Ground-state energy in 12 dimensions of matter with the Gaussian core exp(−5r²)

Identical classical particles lie in 12 dimensions at mean density 1, with the pair energy v(r) = exp(−5r²). Bound e₀, the infimum of the energy per particle e over all periodic configurations, with any cell and any number of particles in it.

Bounds are rounded outwards (lower ones down, upper ones up). Gaps come from the printed bounds.

Write v = s + w with s ≥ 0 and ŵ ≥ 0. This Gaussian has v̂(0) = (π/5)⁶ = 0.06153, less than v(0) = 1, so take s = v and w = 0. Poisson summation gives
e = b + ½ Σ n s(r) + ½ Σ m ŵ(k),
where n is the mean number of partners at distance r, m ≥ 0 is the Bragg intensity at |k| > 0 (1 for each reciprocal vector of a lattice), and transforms use exp(−2πik·x). Both sums are nonnegative, as in Onsager's argument, so e₀ ≥ b = [ŵ(0) − w(0)]/2 = 0.

Crystals, with the nonzero sum taken over all shells and its tail bounded:
crystal | first two r (n) | ½ Σ n s | first two k (m) | e, at most
Coxeter–Todd | 1.52 (756), 1.861 (4032) | 0.003715 | 1.52 (756), 1.861 (4032) | 0.00372
D₁₂⁺ | 1.414 (264), 1.732 (2048) | 0.006314 | 1.414 (264), 1.732 (2048) | 0.00632
D₁₂ | 1.335 (264), 1.888 (7944) | 0.017915 | 1.059 (24), 1.498 (264) | 0.01792
D₁₂* | 1.059 (24), 1.498 (264) | 0.04574 | 1.335 (264), 1.888 (7944) | 0.04574
ℤ¹² | 1 (24), 1.414 (264) | 0.08713 | 1 (24), 1.414 (264) | 0.08713

The sums can't both be small. For any radial Schwartz function g, Σ n g(r) − Σ m ĝ(k) = ĝ(0) − g(0), so g ≤ s and ĝ ≥ −ŵ give Cohn and Kumar's bound e₀ ≥ b + [ĝ(0) − g(0)]/2. One shell, the same in r and k, satisfies this identity for every cubic in x = πr² times e⁻ˣ if x² − 12x + 28 = 0 and n = m = eˣ/((1/3)x − 1). The larger root is x = 8.828, so r = 1.6764 and n = 3513. A cubic can thus gain at most (3513/2)(7.903×10⁻⁷ + 0), which rounds up to 0.00139. With x = πr² and y = πk², the transform takes x, x², x³ times e⁻ˣ to 6 − y, 42 − 14y + y², 336 − 168y + 24y² − y³ times e⁻ʸ. So
g = (0.00365 + 0.000309x + 0.000329x² − (3.89×10⁻⁵)x³) e⁻ˣ has
ĝ = (0.0062516 + 0.0016202y − 0.0006046y² + (3.89×10⁻⁵)y³) e⁻ʸ.
Interval arithmetic proves both inequalities for this pair, which gains 0.0013008: e₀ ≥ 0.0013.

Optimized polynomials, verified in the same way. Gaps are relative to the upper bound. The shells (uncertified) are the first with a weight over 0.001 in the relaxed optimum, the cheapest n, m ≥ 0 that obey Poisson's formula to that degree. No configuration need have them.
degree | r (n) | k (m) | lower bound | gap | seconds
3 | 1.676 (3513) | 1.676 (3513) | 0.00138 | 63% | 0.04
7 | 1.611 (1930), 2.229 (6.98×10⁴) | 1.611 (1930), 2.229 (6.98×10⁴) | 0.00222 | 40% | 0.07
11 | 1.595 (1646), 2.153 (3.92×10⁴) | 1.595 (1646), 2.153 (3.92×10⁴) | 0.00247 | 34% | 0.07
19 | 1.589 (1551), 2.123 (3.07×10⁴) | 1.589 (1551), 2.123 (3.07×10⁴) | 0.00256 | 31% | 0.1
31 | 1.588 (1540), 2.119 (2.97×10⁴) | 1.588 (1540), 2.119 (2.97×10⁴) | 0.00257 | 31% | 0.2
So 0.00257 ≤ e₀ ≤ 0.00372.

On the Coxeter–Todd crystal, the slack n (s − g)/2 or m (ŵ + ĝ)/2 of the last g is shared as 30.9% at r = 1.52, 31.4% at r = 1.861, 0.4% at r = 2.149, 11.3% at k = 1.52, 20.0% at k = 1.861, 0.3% at k = 2.149 and 5.7% farther out.

With the g of degree 31, Σ n (s − g) is at most twice the gap of 0.00115 in any configuration at least as good as the best crystal here. For r ≤ 1.25, s − g ≥ 0.00028, so a particle averages at most 8.3 partners there, where an ideal gas has 19.